A two-dimensional donor with Rashba and Dresselhaus couplings, in an in-plane Zeeman field

In effective atomic units, H = ½p² + 0.25σ_xp_y − 0.75σ_yp_x − ½σ_x − 1/r, with Pauli matrices σ. The Rashba and Dresselhaus constants are 0.5 and −0.25, with x along [110]. Enclose E, the second level with even parity under x → −x combined with σ_x, in the 2D continuum.

Bounds are rounded outwards (lower ones down, upper ones up). Gaps and percentages come from the printed numbers.

Without the attraction, H₀ has the lowest band ½p² − √((0.25p_y − 0.5)² + (0.75p_x)²). At its minimum the spin lies along the field, and the energy is E₀ = −0.25²/2 − 0.5 = −0.53125. Below, a label (m, spin) stands for its normalized projection on the mirror sector, so that m = 0 with ↑ has the spinor (|↑⟩ + |↓⟩)/√2.

Giving 0.25p² to the attraction puts its second level in this sector, n = 3/2, at −(2/9)/0.5. Then the band of H₀ − 0.25p² starts at −0.75²/1 − 0.5·0.5²/1 = −0.6875. Together, E ≥ −1.1320.

To prove E ≥ ε, show that H − ε has at most one negative eigenvalue. For a share t of the kinetic energy, write H − ε = [t(p² + λ²)/2 − 1/r] + W. The bracket is diagonal in the Sturmians, which are Coulomb functions with the common exponent λ and ⟨1/r⟩ = 1. Its entries are tλn − 1, with n = radial nodes + |m| + ½, so only the first few are negative. If W ≥ 0, then W ≥ WP(PWP)⁻¹PW for any projector P (Aronszajn), and with P on a few Sturmians that leaves a finite matrix.

Now P takes all Sturmians with n ≤ N. The upper bound is Rayleigh–Ritz's in the same shells, with its own λ, and both are checked in interval arithmetic.
N | functions | λ | t | lower | upper | gap/binding | seconds, given λ
3/2 | 4 | 1.3 | 0.41 | −0.98 | −0.72 | 0.83 | 0.01
5/2 | 9 | 1 | 0.44 | −0.870 | −0.829 | 0.13 | 0.01
9/2 | 25 | 1 | 0.42 | −0.84538 | −0.84422 | 0.0037 | 0.01
13/2 | 49 | 1.2 | 0.347 | −0.8448090 | −0.844787 | 7.0e-5 | 0.02
19/2 | 100 | 1.2 | 0.34 | −0.844799462 | −0.844799420 | 1.3e-7 | 0.02
The binding energy obeys 0.313549420 ≤ E₀ − E ≤ 0.313549462, and relative gaps use its lower end. The earlier lower bound falls short of the best upper one by 92% (shared kinetic energy).

Keeping only the lowest angular momenta, at N = 13/2 and the same λ, with t searched afresh:
max abs(m) | its weight in ψ at N = 19/2 (uncertified) | lower | upper
0 | 0.4911 | −1.16 | −0.72
1 | 0.4028 | −0.96 | −0.823
2 | 0.0955 | −0.862 | −0.8384
3 | 0.0071 | −0.8460 | −0.8433
4 | 0.0032 | −0.84513 | −0.84455

The best Ritz function's moments (uncertified) are ⟨1/r⟩ ≈ 0.535, ⟨r⟩ ≈ 2.58, ⟨σ_xp_y⟩ ≈ −0.233, ⟨σ_yp_x⟩ ≈ 0.326 and ⟨σ_x⟩ ≈ 0.851.

Other levels, bounded the same way:
sector | level | lower | upper | level − E ≥ | ≤
odd mirror parity | 1 | −1.93479 | −1.93477 | −1.09000 | −1.08997
even mirror parity | 1 | −2.74152 | −2.74151 | −1.89673 | −1.89671

Varying the Zeeman field:
Zeeman field | E₀ | binding at least | at most
0 | −9/32 | 0.27469 | 0.27471
0.25 | −0.34375 | 0.30969 | 0.30970
0.5 | −0.53125 | 0.31354 | 0.31355
1 | −33/32 | 0.27227 | 0.27228
2 | −65/32 | 0.24868 | 0.24869
So the binding energy isn't monotonic in it.